The spin of six strongly repelling electrons on a seven-site cluster with 14 bonds

The seven sites have one orbital each, and the 14 bonds are 1–2–…–7, 1–6, 1–7, 2–5, 2–6, 3–6, 3–7, 4–7 and 5–7. The Hamiltonian is H = −t Σ hᵢⱼ + U Σ nᵢ↑nᵢ↓, where hᵢⱼ = Σσ (c†ᵢσ cⱼσ + h.c.) hops along a bond. Here t = −1, so energies are in units of |t|.

This finite Hubbard model holds six electrons, and E(S) is its lowest energy with total spin S. Which spin does the ground state have at large U, and from which U on can that be proved?

Each U that suffices for the proof is rounded up, as are bounds marked ≤, and any U up to which a trial state wins is rounded down. Ratios and percentages come from the printed numbers.

The one-electron levels are −2.581937, −1.679861, −0.814749, 0 (twice), 0.963124 and 4.113423. The fully polarized state fills the lowest six, for an energy of −4.1134 at any U. There is one hole, and the product of the matrix elements −t is positive around every loop, so Nagaoka's theorem puts that state among the lowest at U = ∞. Let T be the hopping, P project on states with no doubly occupied site, and Q = 1 − P. At U = ∞ only PTP is left.

S | multiplets in P | in Q | lowest of T | lowest of PTP
0 | 35 | 455 | −10.1531 | −3.1972
1 | 63 | 525 | −9.3383 | −3.6101
2 | 35 | 105 | −7.6585 | −3.9172
3 | 7 | 0 | −4.1134 | −4.1134

The septet wins at U = ∞, and since that state feels no repulsion, its energy E* ≈ −4.1134 is an upper bound at every U. For another spin, let γ be the height of PTP above E*, and κ the depth of T below E*, so that Q(H − E*)Q ≥ U − κ. With B = QTP, the Schur complement shows that this spin lies above E* once U > κ + ‖B(PTP − E*)⁻¹B†‖, and more crudely once U > κ + ‖B‖²/γ. For S = 2 the crude value is about 3.5451 + 18.19/0.1962. Keeping all of QHQ gives the exact U at which the spin passes E*. Each value is rounded up and verified (0.4 s in all), and covers every larger U.

S | κ | γ | ‖B‖² | U that suffices: crude | with the resolvent | with all of QHQ
0 | 6.0397 | 0.9162 | 29.02 | 37.8 | 23.5 | 16.3
1 | 5.2249 | 0.5033 | 25.65 | 56.2 | 26.6 | 20.3
2 | 3.5451 | 0.1962 | 18.19 | 96.3 | 28.7 | 24

So the ground state is a septet for every U ≥ 24. The crude test asks for 4.0 times that, and the resolvent for 1.20 times. Trial states show where full polarization fails. Moving the top electron to the lowest orbital with its spin reversed gains 3.5451, and costs U times the double occupancy Σ⟨nᵢ↑⟩⟨nᵢ↓⟩ = 0.6818×0.1465 + 0.6945×0.1862 + 2×0.8242×0.2246 + 0.5173×0.0553 + 0.7105×0.0468 + 0.7475×0.1159 ≈ 0.748. A Gutzwiller factor g on the doubly occupied amplitudes trades one for the other.

g | ⟨T⟩ − E* ≤ | double occupancy ≤ | beats E* for U <
1 | −3.5450 | 0.74798 | 4.73
0.7 | −3.3623 | 0.59256 | 5.67
0.5 | −2.8301 | 0.42595 | 6.64
0.3 | −1.6186 | 0.21081 | 7.67
0.2 | −0.6952 | 0.10612 | 6.55
0.1 | 0.3737 | 0.02883 | never

The best state with one reversed spin beats E* up to U = 23.9. The threshold for full polarization therefore lies between 23.9 and 24. The table's best Gutzwiller state gets to 32% of the latter. Uncertified values of E(S) − E*, for the spins that depend on U, are:

U | S = 0 | S = 1 | S = 2
1 | −4.707 | −4.167 | −2.836
2 | −3.587 | −3.290 | −2.218
5 | −1.703 | −1.631 | −1.021
10 | −0.552 | −0.572 | −0.344
20 | 0.171 | −0.006 | −0.040
50 | 0.621 | 0.305 | 0.103
100 | 0.769 | 0.405 | 0.149

Other electron numbers N < 7 go the same way.

N | E* | other S | κ | γ | ‖B‖² | U with the resolvent | with all of QHQ
2 | −4.2992 (S = 0) | 1 | −0.0374 | 0.0374 | 0.00 | 0 | 0
3 | −5.4805 (S = 1/2) | 3/2 | −0.4040 | 0.4040 | 0.00 | 0 | 0
4 | −5.8599 (S = 0) | 1 | 1.7986 | 0.0840 | 20.48 | 81 | 76.3
4 | the same | 2 | −0.7834 | 0.7834 | 0.00 | 0 | 0
5 | −5.3081 (S = 1/2) | 3/2 | 2.3504 | 0.0811 | 20.04 | 77.9 | 73.5
5 | the same | 5/2 | −0.2316 | 0.2316 | 0.00 | 0 | 0